Second-order bounds on the C–H midpoint density in H₃CBe⁺

H₃CBe⁺ has C–Be in that order along the threefold axis z, and one H in the yz plane. It has C–H = 1.11 Å, C–Be = 1.65 Å and ∠HCBe = 110°. Ĥ is the Coulomb Hamiltonian of 6 electrons (6 more are frozen) in 10 orbitals: 1e⁴ 4a₁² of Hartree–Fock (RHF) in cc-pVDZ, and the 7 virtual combinations closest to the ANO-RCC-MB space. Its rounded integrals define a finite-basis problem, not the continuum one. Energies are in Eh, with totals counted from E(RHF) = −53.922 Eh. The Fock levels are 1e −0.746 (57% on C), 4a₁ −0.674 (60% on C), 5a₁ −0.259 (94% on Be), 2e −0.134 (95% on Be), 6a₁ 0.248 (47% on Be), 3e 0.428 (56% on H) and 7a₁ 0.469 (45% on H). Percentages are uncertified weights of orbitals on sets of like atoms and, below, of vectors in excitations i → a of the RHF determinant (only the largest are listed).

ψ is the lowest of 2528 ¹A′ states (in Cs), and A is the C–H midpoint density, the density of all electrons halfway between those nuclei, averaged over the 3 such bonds (in a₀⁻³). Operators are projected on these states. Enclose ⟨A⟩ in ψ with a width quadratic in the error of the trial states φ: configuration interaction truncated by excitation rank. A sharp floor under the second level may be used. Bounds are rounded outwards. Widths are taken from the printed bounds; other table entries, intermediate steps and diagnostics use unrounded values.

As exceptions, shares of the width and ratios quoted in the text come from the printed numbers. The bound s on the sine of φ's angle to ψ is rounded up.

The one-electron matrix of A has the rounded eigenvalues 0 (×7), 0.0363, 0.0645 (×2), and the frozen electrons add 0.0861. Filling the unrounded ones from either end with 3 pairs gives A₋ = 0.086 ≤ A ≤ A₊ = 0.417. The second ¹A′ level (88% 4a₁ → 5a₁), rounded down, is β = 0.106. A verified Cholesky factorization of Ĥ − β plus a rank-one term proves that only ψ lies below it (this step needs the whole matrix, and is not timed below). Let E and a be the means in φ, r = (Ĥ − E)φ, σ = ‖r‖ and f = (A − a)φ. By Temple and Eckart, the sine of φ's angle to ψ is at most s = σ/√(σ² + (β − E)²).

For x ⊥ φ, subtracting [Ĥ, |x⟩⟨φ| − |φ⟩⟨x|] from A leaves ⟨A⟩ unchanged since ψ is an eigenstate (the hypervirial theorem). In φ, the mean becomes a′ = a − 2⟨r, x⟩ and the spread ρ = ‖f − Kx‖, where K is Ĥ − E projected off φ. Splitting ψ along and across φ then puts ⟨A⟩ between a′ ∓ 2sρ + s²(A∓ − a′ ∓ 2σ‖x‖), and solving Kx ≈ f removes the term linear in s.

CISDTQ has E = −0.0562 and σ = 0.009927, so s = 0.009927/√(0.009927² + 0.1622²) ≈ 0.0611. It has a = 0.27238, ‖f‖ = 0.05951 and ⟨r, f⟩ = 2.44×10⁻⁷. On f, K has mean 0.88591 and root mean square 0.92442, so the best multiple is x = (0.88591/0.92442²) f = 1.04 f, with ρ = 0.05951×√(1 − (0.88591/0.92442)²) ≈ 0.0170. With x minimizing ρ among m vectors f, Kf, …:
m | ms | ρ | ‖x‖ | a′ | 2sρ | lower | upper
0 | – | 0.0595 | 0 | 0.27238 | 0.00727 | 0.264 | 0.281
1 | 43 | 0.0170 | 0.0617 | 0.27238 | 0.00208 | 0.2696 | 0.2750
2 | 79 | 0.0106 | 0.0709 | 0.27236 | 0.00129 | 0.2703 | 0.2743
4 | 130 | 0.00421 | 0.0824 | 0.27237 | 0.000515 | 0.2711 | 0.2735
8 | 200 | 0.00148 | 0.0869 | 0.27237 | 0.000180 | 0.2714 | 0.2731
16 | 320 | 3.49×10⁻⁵ | 0.0890 | 0.27237 | 4.26×10⁻⁶ | 0.2716 | 0.2730

At m = 16 the bounds are 0.27237 − 4.26×10⁻⁶ − 0.00373×(0.1864 + 0.0018) and 0.27237 + 4.26×10⁻⁶ + 0.00373×(0.1446 + 0.0018). The two terms in ρ are then 0.61% of the width, against 86% at m = 0. The last x is 37% 1e → 3e, 34% 1e → 2e and 13% 4a₁ → 6a₁, and its largest contributions to a′ − a are −1.9×10⁻⁶ (1e⁴ 4a₁ → 3e⁴ 7a₁), −1.8×10⁻⁶ (1e³ 4a₁² → 3e³ 7a₁²) and 1.6×10⁻⁶ (1e³ 4a₁² → 2e² 3e³).

Diagonalization gives 0.27237, from which these errors are counted. Each row uses the first m within 15% of its best width (before clipping to A's range), and the last column divides its width by 0.00210, the distance from RHF's 0.27447 to the uncertified true 0.27237 (A₋ or A₊ marks a bound no better than that):
φ | dimension | σ | s | error of a | of the last a′ | width at m = 0 | m used | lower | upper | relative width
RHF | 1 | 0.292 | 0.940 | 0.0021 | 0.00095 | 0.33 | 1 | A₋ | A₊ | 160
CISD | 136 | 0.0726 | 0.414 | 0.00013 | 5.3×10⁻⁵ | 0.16 | 4 | 0.234 | 0.304 | 33
CISDT | 604 | 0.0609 | 0.354 | 0.00011 | 3.2×10⁻⁵ | 0.14 | 8 | 0.246 | 0.293 | 22
CISDTQ | 1528 | 0.00993 | 0.0611 | 4.7×10⁻⁶ | 7.5×10⁻⁷ | 0.017 | 16 | 0.2716 | 0.2730 | 0.67
CISDTQ5 | 2268 | 0.00486 | 0.0300 | 5.5×10⁻⁷ | 1.3×10⁻⁷ | 0.0075 | 16 | 0.27220 | 0.27251 | 0.15

From CISD to CISDTQ5, s falls 14-fold, the plain width 21-fold and the corrected one 230-fold. The RHF value, 0.274474, is first excluded by CISDTQ, and CISDTQ5 proves that correlation in this space lowers ⟨A⟩ by 0.00196 to 0.00228 a₀⁻³. Of the uncertified shift, −0.00210, changes of occupation (chiefly 1e −0.047, 4a₁ −0.042, 5a₁ +0.019, 2e +0.016 and 3e +0.034) supply −0.00141. The other −0.00069 is off-diagonal, A_pq times the density matrix, with its largest terms from 1e–2e (4×0.0100×(−0.0158) ≈ −0.00063), 1e–3e (4×0.0290×0.00280 ≈ 0.00032) and 4a₁–6a₁ (2×0.0103×(−0.0112) ≈ −0.00023).

Changing C–Be from 1.65 Å, with new orbitals, CISDTQ5 gives:
C–Be | RHF | range | s | m | ρ | a′ | lower | upper
1.40 Å | 0.2675 | [0.08, 0.424] | 0.024 | 16 | 1.6×10⁻⁵ | 0.26566 | 0.26556 | 0.26576
1.90 Å | 0.2814 | [0.091, 0.415] | 0.041 | 16 | 4.9×10⁻⁵ | 0.27904 | 0.27872 | 0.27927
2.20 Å | 0.2882 | [0.097, 0.415] | 0.053 | 16 | 3.3×10⁻⁵ | 0.28552 | 0.28499 | 0.28589
2.60 Å | 0.2946 | [0.101, 0.417] | 0.063 | 16 | 8.8×10⁻⁵ | 0.2912 | 0.2903 | 0.2917

So ⟨A⟩ rises at each step from 1.40 Å to 2.60 Å.